Nucleation of superconductivity at a surface in a stepped magnetic field

The linearized Ginzburg–Landau operator H = −∂²/∂x² + (−i∂/∂y − A(x))² acts in the continuum half-plane, with ∂ψ/∂x = 0 at x = 0. The field B = A′ is 2 for 0 < x < 1, 0 for 1 < x < 2 and 1 for x > 2, and A(0) = 0. Enclose E, the bottom of the spectrum.

Bounds are rounded outwards (lower ones down, upper ones up), and the least values of G and the parabolas' minima are rounded down. Gaps come from the printed numbers.

Here A = 2x, 2 and x in turn. For ψ = e^(iky)f(x), the potential for f is (A − k)², with lowest level E(k).

From above, take f = 21 + 8x − 4x² on 0 < x < 3.5, and 0 elsewhere.
x | ∫f² | ∫f′² | ∫Af² | ∫A²f²
0 to 1 | 8423/15 | 64/3 | 8891/15 | 84764/105
1 to 2 | 8423/15 | 64/3 | 16846/15 | 33692/15
2 to 3.5 | 1359/5 | 312 | 26307/40 | 226377/140
The best k is ⟨A⟩ ≈ 1.7016, with energy 0.2543 + 3.3483 − 2.8954, so E ≤ 0.708.

At k = 1.9, for any continuous F, expanding ∫(f′ + Ff)² ≥ 0 bounds E(k) by the least of G = F′ − F² + (A − 1.9)².
x | F | G | least
0 to 0.25 | −1.36x | 2.25 − 7.6x + 2.1504x² | 0.484
0.25 to 0.5 | −0.3 − 0.16x | 3.36 − 7.696x + 3.9744x² | 0.505
0.5 to 0.75 | −0.58 + 0.4x | 3.6736 − 7.136x + 3.84x² | 0.481
0.75 to 1 | −0.67 + 0.52x | 3.6811 − 6.9032x + 3.7296x² | 0.486
1 to 1.25 | −0.67 + 0.52x | 0.0811 + 0.6968x − 0.2704x² | 0.507
1.25 to 1.5 | −0.62 + 0.48x | 0.1056 + 0.5952x − 0.2304x² | 0.480
1.5 to 1.75 | −0.68 + 0.52x | 0.0676 + 0.7072x − 0.2704x² | 0.477
1.75 to 2 | −0.89 + 0.64x | −0.1421 + 1.1392x − 0.4096x² | 0.497
2 to 2.25 | −0.97 + 0.68x | 3.3491 − 2.4808x + 0.5376x² | 0.488
2.25 to 2.5 | −0.97 + 0.68x | 3.3491 − 2.4808x + 0.5376x² | 0.487
2.5 to 2.75 | −0.97 + 0.68x | 3.3491 − 2.4808x + 0.5376x² | 0.507
2.75 to 3 | −0.64 + 0.56x | 3.7604 − 3.0832x + 0.6864x² | 0.472
above 3 | −1.96 + x | 0.7684 + 0.12x | 1.128
The boundary term has the right sign, as F(0) = 0 ≥ 0, so E(1.9) ≥ 0.472, against an uncertified estimate of 0.631.

Outside −2.5 ≤ k ≤ 4.5, |A − k| ≥ 2.5 for 0 ≤ x ≤ 2. Any zero of A − k then has 2.5 magnetic lengths of uniform field on each side. Cut out with Neumann ends, that oscillator starts above 0.98|B|, and the potential is higher everywhere else, so E(k) ≥ 0.98. In between, E(k) − k² is a minimum of functions linear in k, so it's concave and lies above its chords. Fine step potentials bound E(k) at each node:
k | E(k) ≥ | parabola below E back to the last node (rounded) | its minimum
−2.5 | 11.529 | – | –
1 | 0.826 | k² − 1.5580k + 1.3840 | 0.777 at 0.78
1.4 | 0.686 | k² − 2.7500k + 2.5760 | 0.685 at 1.38
1.6 | 0.649 | k² − 3.1850k + 3.1850 | 0.648 at 1.59
1.8 | 0.631 | k² − 3.4900k + 3.6730 | 0.627 at 1.75
1.89 | 0.630 | k² − 3.7011k + 4.0530 | 0.628 at 1.851
2 | 0.634 | k² − 3.8536k + 4.3413 | 0.628 at 1.93
2.1 | 0.645 | k² − 3.9900k + 4.6140 | 0.634 at 2
2.5 | 0.737 | k² − 4.3700k + 5.4120 | 0.637 at 2.19
3.2 | 0.939 | k² − 5.4114k + 8.0156 | 0.694 at 2.71
3.8 | 0.993 | k² − 6.9100k + 12.8110 | 0.873 at 3.46
4.5 | 0.999 | k² − 8.2914k + 18.0604 | 0.873 at 4.15
The weakest stretch, 1.6 to 1.8, gives E ≥ 0.627.

Finite elements at k = 1.87 give E ≤ 0.63036. Adding nodes where the bound is weakest, with each E(k) bounded to five places:
nodes | weakest k | lower | gap/max abs(B) | seconds
2 | 1.75 | −6.6 | 3.6 | 0.5
4 | 0.96 | −0.5 | 0.57 | 0.9
7 | 3.83 | 0.546 | 0.042 | 1
11 | 1.45 | 0.6261 | 0.0021 | 2
16 | 1.84 | 0.63021 | 7.5e-5 | 3
With 16 nodes, the parabolas stay above the unrounded upper bound outside [1.8, 1.89], so any minimizing k lies there.

At k = 1.87, ⟨x⟩ ≈ 1.47, ⟨(A − k)²⟩ ≈ 0.375 and E″ ≈ 0.55, and the regions hold 0.2929, 0.4594 and 0.2477 of the state (uncertified). The band dips at least 0.369 below the bulk Landau level 1.